Two atoms in a one-dimensional trap with a point barrier

Atoms A and B of masses 3 and 2 move on a continuous line, each in a harmonic trap with ħ = ω = 1, at whose centre sits a fixed point barrier C. Pairs repel by gδ(x − x′), with g(AB) = 10, g(AC) = 10 and g(BC) = 5. E is the lowest level of even parity.

Bounds are rounded outwards (lower ones down, upper ones up). Gaps come from the printed numbers.

In mass-scaled coordinates this is a plane oscillator, where a pair of reduced mass μ makes a δ line of strength γ = g√μ: 10√(6/5) = 10.954 for AB, 10√3 = 17.321 for AC and 5√2 = 7.0711 for BC. Each ordering fills a wedge of angle φ, with cos²φ = (6/5) × 3/3² = 2/5 (50.768°) for BAC, cos²φ = (6/5) × 2/2² = 3/5 (39.232°) for ABC and φ = 90° for ACB. Free levels are 1, 3, 3, 3, 5, 5, 5, 5, …, and hard cores on all three pairs give 1 + 180°/90.000° in ACB, so 1 ≤ E ≤ 3.

In the free state with (0, 0) quanta along and across AB, √π V = 10.954 + 17.321 + 7.0711 ≈ 35.346, so first order estimates 1 + 35.346/√π = 20.942, beyond even the hard-core value.

Weinstein weakens each line by letting it act on only n Hermite modes. With G their free resolvent, each negative eigenvalue of 1/γ + G(ε) is a level lifted above ε. Take ε = 2.41 and the mode exp(−x²/2), which leaves 1.91 for the motion across. On one line G = Γ(−0.705)/2Γ(−0.205) = 0.3784. Between lines √π G = Σⱼ C(2j, j) 4⁻ʲ cos²ʲφ/(2j + 1 − ε):
AB and AC: −1/1.41 + (1/5)/0.59 + (3/50)/2.59 + (1/50)/4.59 + (7/1000)/6.59 + …, so the whole series gives G = −0.1925
AB and BC: −1/1.41 + (3/10)/0.59 + (27/200)/2.59 + (27/400)/4.59 + (567/16000)/6.59 + …, so G = −0.0702
AC and BC: −1/1.41, so G = −0.4001.
On AB, AC and BC, 1/γ + G = [[0.0913 + 0.3784, −0.1925, −0.0702], [−0.1925, 0.0577 + 0.3784, −0.4001], [−0.0702, −0.4001, 0.1414 + 0.3784]], with eigenvalues −0.0020, 0.532 and 0.896. Of one free level under 2.41, none can stay, so E ≥ 2.41. At 2.46, [[0.530, −0.161, −0.029], [−0.161, 0.497, −0.386], [−0.029, −0.386, 0.580]] lifts zero of one, too few.

Rayleigh–Ritz with polynomials in each wedge's polar coordinates gives upper bounds. Gaps are relative to the shift from 1, about 1.89.
n | trial functions | lower | upper | gap | time
1 | hard cores | 2.41 | 3.00 | 31% | 0.10 s
2 | 19 | 2.863 | 2.902 | 2.1% | 0.11 s
4 | 61 | 2.8886 | 2.8925 | 0.21% | 0.14 s
8 | 127 | 2.89166 | 2.89247 | 0.043% | 0.22 s
16 | 271 | 2.89226 | 2.89247 | 0.011% | 0.45 s
32 | 433 | 2.892408 | 2.892463 | 0.0029% | 1.6 s
So 2.892408 ≤ E ≤ 2.892463. Eight modes give 2.785 without AB (whose trial ⟨V⟩ is 0.002), 2.197 without AC (whose trial ⟨V⟩ is 0.032) and 2.335 without BC (whose trial ⟨V⟩ is 0.070).

The same methods enclose the other low levels of this symmetry.
level | free | bounds (lower at n = 8) | all cores hard
second | 3 | [4.357600, 4.357609] | 1 + 180°/50.768° ≈ 4.546 in BAC
third | 3 | [4.80788, 4.80823] | 3 + 180°/90.000° ≈ 5.000 in ACB
fourth | 3 | [4.8705, 4.8730] | 1 + 360°/90.000° ≈ 5.000 in ACB
fifth | 5 | [5.279636, 5.279647] | 1 + 180°/39.232° ≈ 5.588 in ABC
sixth | 5 | [6.324980, 6.325019] | 3 + 180°/50.768° ≈ 6.546 in BAC

Scaling all couplings:
g(AB), g(AC), g(BC) | lower at n = 16 | upper
1, 1, 0.5 | 2.13848 | 2.13877
5, 5, 2.5 | 2.79054 | 2.79080
20, 20, 10 | 2.94502 | 2.94520
100, 100, 50 | 2.98868 | 2.98883